Sums of squares for the gap of a qutrit chain with a matrix-product ground state

On an infinite chain with the states |0⟩, |1⟩, |2⟩, Ω has amplitudes ⋯A(s₁)A(s₂)⋯, where
A(0) = [[1,−1], [−1,1]]
A(1) = [[2,2], [1,1]]
A(2) = [[1,−1], [2,−1]]
In H = Σhᵢ, each h = 2P₁ + P₂ acts on 2 adjacent sites. The P's project on the spans of these vectors:
P₁: |10⟩
P₂: |00⟩ + |01⟩ + |21⟩ + 4|22⟩; |00⟩ − 2|01⟩ + 3|02⟩ + |11⟩ − 2|21⟩ + |22⟩; 2|00⟩ + |01⟩ − |02⟩ − 2|12⟩ + 3|20⟩ + |21⟩ + |22⟩; |00⟩ + 2|01⟩ + 4|02⟩
Bound the bulk gap Δ.

All bounds are rounded outwards (lower ones down, upper ones up). The percentage width comes from the printed bounds, as does the percentage after “at least”, which is rounded down.

The entries of A(s₁)A(s₂) give the 2-site states that occur in Ω:
(1,1): 2|00⟩ + |01⟩ − |02⟩ + 6|11⟩ + 6|12⟩ + 2|20⟩ + |21⟩ − |22⟩
(1,2): −2|00⟩ + |01⟩ + 6|11⟩ − 4|12⟩ − 2|20⟩ + |21⟩
(2,1): −2|00⟩ − |01⟩ + |02⟩ + 3|11⟩ + 3|12⟩ + 3|20⟩ + 3|21⟩
(2,2): 2|00⟩ − |01⟩ + 3|11⟩ − 2|12⟩ − 3|20⟩ + 3|21⟩ − |22⟩
They span 4 of 9 dimensions. Products of length 2 span all 2×2 matrices and 3 sites have exactly 4 zero-energy states. So on any longer stretch those differ only by their end indices, and Ω is the infinite chain's only one.

The transfer map E(X) = ΣA(s)XA(s)ᵀ is [[6,2,2,6], [3,2,1,2], [3,1,2,2], [6,−2,−2,3]] on X₁₁,X₁₂,X₂₁,X₂₂. From (x + 2)(x − 1)(x − 3)(x − 11) = 0 its top eigenvalue is λ = 11, with left eigenvector L = [[18,1], [1,14]] and right R = [[2,1], [1,1]]. The next in modulus is 3, so the correlation length is 0.770.

One site has density matrix [[30,21,−9], [21,450,101], [−9,101,92]]/572. A single mode Σₓe^(ikx)(Oₓ − ⟨O⟩)Ω is orthogonal to Ω, so Δ is at most its energy f/S, where f and S are the Fourier sums over all x of ⟨O₀†HOₓ⟩ and of the connected Cₓ = ⟨O₀†Oₓ⟩. Cₓ and S come from unrounded values:
O | ⟨O⟩ | C₀, C₁, C₂ | f | k | S | Δ ≤
|0⟩⟨0| | 15/286 | 0.0497, 0.0163, 0.00462 | 0.04763 + 0.007578 cos k | 0 | 0.09497 | 0.582
|0⟩⟨1| | 21/572 | 0.785, −0.00135, −0.00438 | 2.00 − 0.00224 cos k | π/2 | 0.794 | 2.52
|0⟩⟨2| | −9/572 | 0.161, 0.000547, 0.000475 | 0.392 − 0.00327 cos k | 0 | 0.162 | 2.40
|1⟩⟨0| | 21/572 | 0.0511, −0.00135, −0.00438 | 0.0653 − 0.00317 cos k | π/2 | 0.0595 | 1.10
|1⟩⟨1| | 225/286 | 0.168, 0.0248, 0.0118 | 0.0785 + 0.00335 cos k | 0 | 0.248 | 0.331
|1⟩⟨2| | 101/572 | 0.130, 0.0364, 0.0306 | 0.110 + 0.0122 cos k | 0 | 0.269 | 0.455
|2⟩⟨0| | −9/572 | 0.0522, 0.000547, 0.000475 | 0.0747 − 0.00456 cos k | 0 | 0.0541 | 1.30
|2⟩⟨1| | 101/572 | 0.756, 0.0364, 0.0306 | 0.680 + 0.151 cos k | π | 0.744 | 0.712
|2⟩⟨2| | 23/143 | 0.135, −0.0176, 0.00320 | 0.1057 − 0.03796 cos k | 0 | 0.1052 | 0.644
Optimizing a plane wave of one tensor B that replaces the A's on 1, 2, 3, 4, 5 sites (8, 24, 72, 216, 648 parameters, 1 s) gives Δ ≤ 0.271, 0.2587, 0.2583, 0.2582, 0.2582 at k = 0.

Lower bounds. Let εₘ be the least nonzero level of m consecutive terms with open ends. Terms more than 1 apart commute, so their products are ≥ 0, and ‖h‖ ≤ 2. Squaring the block and adding its translates, as Knabe did, then gives Δ ≥ (mεₘ − 2)/(m − 1), which no length below makes positive. More flexibly, a semidefinite program makes Σᵢⱼhᵢhⱼ/(m − |i − j|) − γΣhᵢ/m + Y⊗1 − 1⊗Y ≥ 0 on the block, where Y acts on the excited states of m − 1 terms, within each class of strings that they connect. Over all translates Y cancels and only distant products are missing, so H² ≥ γH and Δ ≥ γ.
m | largest matrix | εₘ ≥ | unknowns in Y | γ | seconds
2 | 27 | 0.2764 | 11 | fails (≈ −0.043) | 0.02
3 | 81 | 0.2745 | 276 | 0.247 | 0.1
4 | 243 | 0.2717 | 3003 | 0.2566 | 6

What mattered at m = 3. Each version of that inequality is limited by a worst block state (uncertified), whose products at distance 0, 1, … add up to about the best γ, in units of its energy. With Y = 0 it has 17, 51, 32% of its energy on successive terms, whereas Y forces equal shares.
version | % of its energy in the leading parts of h | products by distance | γ
Y = 0 | P₂: 75, P₁: 25 | 1.250, −1.456, 0.055 | none
no products beyond distance 1 | P₂: 94, P₁: 6 | 1.0580, −0.9695 | 0.0885
full | P₂: 86, P₁: 14 | 1.144, −0.948, 0.051 | 0.247
The best trial state puts 17, 83% of its energy in P₁, P₂.

So 0.2566 ≤ Δ ≤ 0.2582, a width of 0.62% of the upper bound. The level ε₄ exceeds Δ by at least 5.2%. A ring of 9 sites has gap 0.258 (uncertified).